Certified correlations of the spin-1 Heisenberg bond-alternating chain with biquadratic exchange

Each cell n ∈ ℤ has spins aₙ and bₙ of length 1 (ħ = 1), and

H = Σₙ [aₙ·bₙ + 0.25 [bₙ·aₙ₊₁ + (bₙ·aₙ₊₁)²] + (aₙ·bₙ)²].

Bound the mean of O = aₙ·bₙ, averaged over n, in every ground state, and then other correlations.

Bounds are rounded outwards (lower ones down, upper ones up). Widths come from the printed bounds.

The spectrum of O runs from −2 to 1. A matrix-product state of bond dimension χ = 48 has energy at most U = 0.2299 per cell. A ground state of H is a trial state for H + tΣₙO, so if that operator's energy is at least L(t), then t⟨O⟩ ≥ L(t) − U.

For t = 1, that operator is the sum of the translates of

K = a₁·b₁ + a₂·b₂ + 0.25 b₁·a₂ + 0.5 (a₁·b₁)² + 0.5 (a₂·b₂)² + 0.25 (b₁·a₂)².

The lowest sectors of K begin at −0.655 for total spin 0, −0.795 for 1 and −0.639 for 2. The lowest is a root of 16λ⁴ − 56λ³ − 6λ² + 55λ + 13. So ⟨O⟩ ≥ (−0.795 − 0.2299)/1 ≥ −1.025.

For t = −0.5, take

K = 0.25 a₁·b₁ + 0.25 a₂·b₂ + 0.25 b₁·a₂ + 0.5 (a₁·b₁)² + 0.5 (a₂·b₂)² + 0.25 (b₁·a₂)².

The lowest sectors of K begin at 0.835 for total spin 0, 0.654 for 1 and 0.824 for 2. The lowest is a root of 64λ⁴ − 368λ³ + 756λ² − 650λ + 193. So ⟨O⟩ ≤ (0.654 − 0.2299)/(−0.5) ≤ −0.848.

Averaged over translations, any state's density matrix on the consecutive sites a₁, b₁, a₂, b₂, a₃, b₃, a₄ (written a₁…a₄) has equal marginals on its first and last five spins. Minimizing the energy over all such matrices, at round values of t picked with hindsight from the optimization below, gives:

t | L(t) | ⟨O⟩
−1 | 1.035 | ≤ −0.805
−0.5 | 0.685 | ≤ −0.910
−0.2 | 0.4074 | ≤ −0.887
0.5 | −0.275 | ≥ −1.010
1 | −0.773 | ≥ −1.003
2 | −1.845 | ≥ −1.038

With t optimized for each side, and shown rounded, the interval closes as follows. Each row rests on separate certificates, which are not printed. Widths are fractions of the operator's spectral range.

best cluster tried of each length, by L(0) | L(0) | best t (lower, upper) | ⟨O⟩ | width | time
a₁b₁a₂ | −0.00001 | 2.27, −1.0 | −1.102 to −0.770 | 11% | 0.04 s
a₁…b₂ | 0.190 | 1.29, −0.556 | −1.023 to −0.850 | 5.8% | 0.07 s
a₁…a₃ | 0.194 | 1.35, −0.592 | −1.019 to −0.872 | 4.9% | 0.1 s
a₁…b₃ | 0.194 | 1.35, −0.592 | −1.019 to −0.872 | 4.9% | 0.3 s
a₁…a₄ | 0.215 | 0.97, −0.429 | −1.003 to −0.912 | 3.0% | 1 s

Without any U, a₁…a₄ allows −2 to 1; with U = 1.25001 (χ = 1), −1.535 to 0.215; with U = 0.295 (χ = 2), −1.051 to −0.801; with U = 0.255 (χ = 4), −1.024 to −0.863; with U = 0.2355 (χ = 8), −1.008 to −0.899.

The same method bounds other means. The last two columns, from the density matrix that gives L(0) and from the trial state, are uncertified.

operator | spectral range | proved on a₁…a₄ | width | at L(0) | trial state
aₙ·bₙ | 3 | −1.003 to −0.912 | 3.0% | −0.968 | −0.972
bₙ·aₙ₊₁ | 3 | −0.658 to −0.293 | 12% | −0.482 | −0.421
(aₙ·bₙ)² | 3 | 1 to 1.060 | 2.0% | 1.011 | 1.009
(bₙ·aₙ₊₁)² | 3 | 1.073 to 1.339 | 8.9% | 1.173 | 1.193
aₙ·aₙ₊₁ | 3 | −0.357 to −0.088 | 9.0% | −0.230 | −0.195
aₙ·bₙ₊₁ | 3 | −0.183 to 0.225 | 14% | 0.029 | 0.003
bₙ·aₙ₊₂ | 3 | −0.166 to 0.254 | 14% | 0.043 | 0.040
aₙ·aₙ₊₂ | 3 | −0.331 to 0.066 | 13% | −0.130 | −0.068
aₙ·bₙ₊₂ | 3 | −0.461 to 0.044 | 17% | −0.226 | −0.119

The signs of ⟨aₙ·bₙ₊₁⟩, ⟨bₙ·aₙ₊₂⟩, ⟨aₙ·aₙ₊₂⟩ and ⟨aₙ·bₙ₊₂⟩ stay open.